Seven quantum particles joined as a network of 7 bonds: bounds from springs

Seven distinguishable particles of mass 1 move in the three-dimensional continuum at zero total momentum. They are bonded along 12, 15, 23, 34, 36, 56, 67, and H = Σpᵢ²/2mᵢ + Σ_bonds v(r), with ħ = 1. Bound the ground-state energy E for v = ln r and v = r.

Bounds are rounded outwards (lower ones down, upper ones up), and the constants in their formulas in the safe direction. Percentages come from the printed numbers.

If the kinetic energy is at least Σap², with each p conjugate to its bond, then E is at least the sum of the lowest levels e(a) of ap² + v. The naive split divides each particle's 1/2m equally among its bonds. Any springs kr²/2 on the bonds give a split that wastes nothing: if their ground state has ⟨r²⟩ = (3/2)D on a bond, then a = kD²/2 and p = Σₗ⟨rₗ·r⟩pₗ/⟨r²⟩ (optimized Hall–Post). In the tables D, a and e are rounded down in turn, and sums count each bond of a row. For k = 1 the normal modes' z = ω² solve (z³ − 7z² + 12z − 5)(z³ − 7z² + 14z − 7) = 0, and are 0.623, 0.753, 1.73, 2.45, 3.80, 4.65, so Σω = ΣD ≈ 8.64.
bonds | naive a | D | a
12, 15 | 1/4 + 1/4 = 1/2 | 1.228056 | 0.754060
23, 56 | 1/4 + 1/6 = 5/12 | 1.191920 | 0.710336
34, 67 | 1/6 + 1/2 = 2/3 | 1.324553 | 0.877220
36 | 1/6 + 1/6 = 1/3 | 1.151853 | 0.663382

For v = ln r, scaling gives e(a) ≥ 1.04433 + (ln a)/2. The best springs obey k ∝ 1/D, solved by iteration (0.05 s) and rounded.
bond | naive e | e at k = 1 | tuned k | D | a | e
12 (×2) | 0.6977 | 0.90318 | 0.91 | 1.28266 | 0.74857 | 0.89953
23 (×2) | 0.6065 | 0.87332 | 0.95 | 1.22754 | 0.71575 | 0.87711
34 (×2) | 0.8415 | 0.97883 | 0.79 | 1.47976 | 0.86492 | 0.97177
36 | 0.4950 | 0.83912 | 1 | 1.16917 | 0.68347 | 0.85404
Summing over bonds gives E ≥ 4.7864 (naive), 6.34978 (k = 1) and 6.35086 (tuned k). Parabolas α + 0.326 kr²/2 that touch v lie above it, so envelope theory gives Σα + (3/2)Σω ≤ 0.8044 + 12.2610 × √0.326, and E ≤ 7.8050. A Gaussian with variances sD has ⟨H⟩ ≤ 3.0653/s + 3.5 ln s + 3.4778, so E ≤ 6.5137 at s = 0.876. Write it as exp(−ρ²/4s). Any function of this hyperradius ρ sees at most −0.68118∇² + 7 ln ρ − 6.4404 in 18 dimensions, the operator that reproduces those terms, so E ≤ 6.4815.
Thus 6.35086 ≤ E ≤ 6.4815. Relative to ⟨T⟩ = 3.5, the three splits fall short by 48%, 3.8% and 3.7%, and the envelope misses by 38%. Tuning the springs closes under 1% of the gap left at k = 1.

For v = r, scaling gives e(a) ≥ 2.3381 a^(1/3). The best springs obey k ∝ 1/√D, solved by iteration (0.05 s) and rounded.
bond | naive e | e at k = 1 | tuned k | D | a | e
12 (×2) | 1.855 | 2.12813 | 0.96 | 1.251249 | 0.751499 | 2.12571
23 (×2) | 1.746 | 2.08617 | 0.98 | 1.205930 | 0.712590 | 2.08838
34 (×2) | 2.042 | 2.23820 | 0.92 | 1.377608 | 0.872989 | 2.23459
36 | 1.621 | 2.03915 | 1 | 1.158491 | 0.671050 | 2.04698
Summing over bonds gives E ≥ 12.907 (naive), 14.94415 (k = 1) and 14.94434 (tuned k). Parabolas α + 0.692 kr²/2 that touch v lie above it, so envelope theory gives Σα + (3/2)Σω ≤ 5.274 + 12.689 × √0.692, and E ≤ 15.830. A Gaussian with variances sD has ⟨H⟩ ≤ 3.17225/s + 12.5384 √s, so E ≤ 14.988 at s = 0.635. Functions of its hyperradius see at most −0.704945∇² + 2.99665 ρ in 18 dimensions, so E ≤ 14.978.
Thus 14.94434 ≤ E ≤ 14.978. Relative to the best upper bound, the three splits fall short by 14%, 0.23% and 0.22%, and the envelope misses by 5.7%. Tuning the springs closes under 1% of the gap left at k = 1.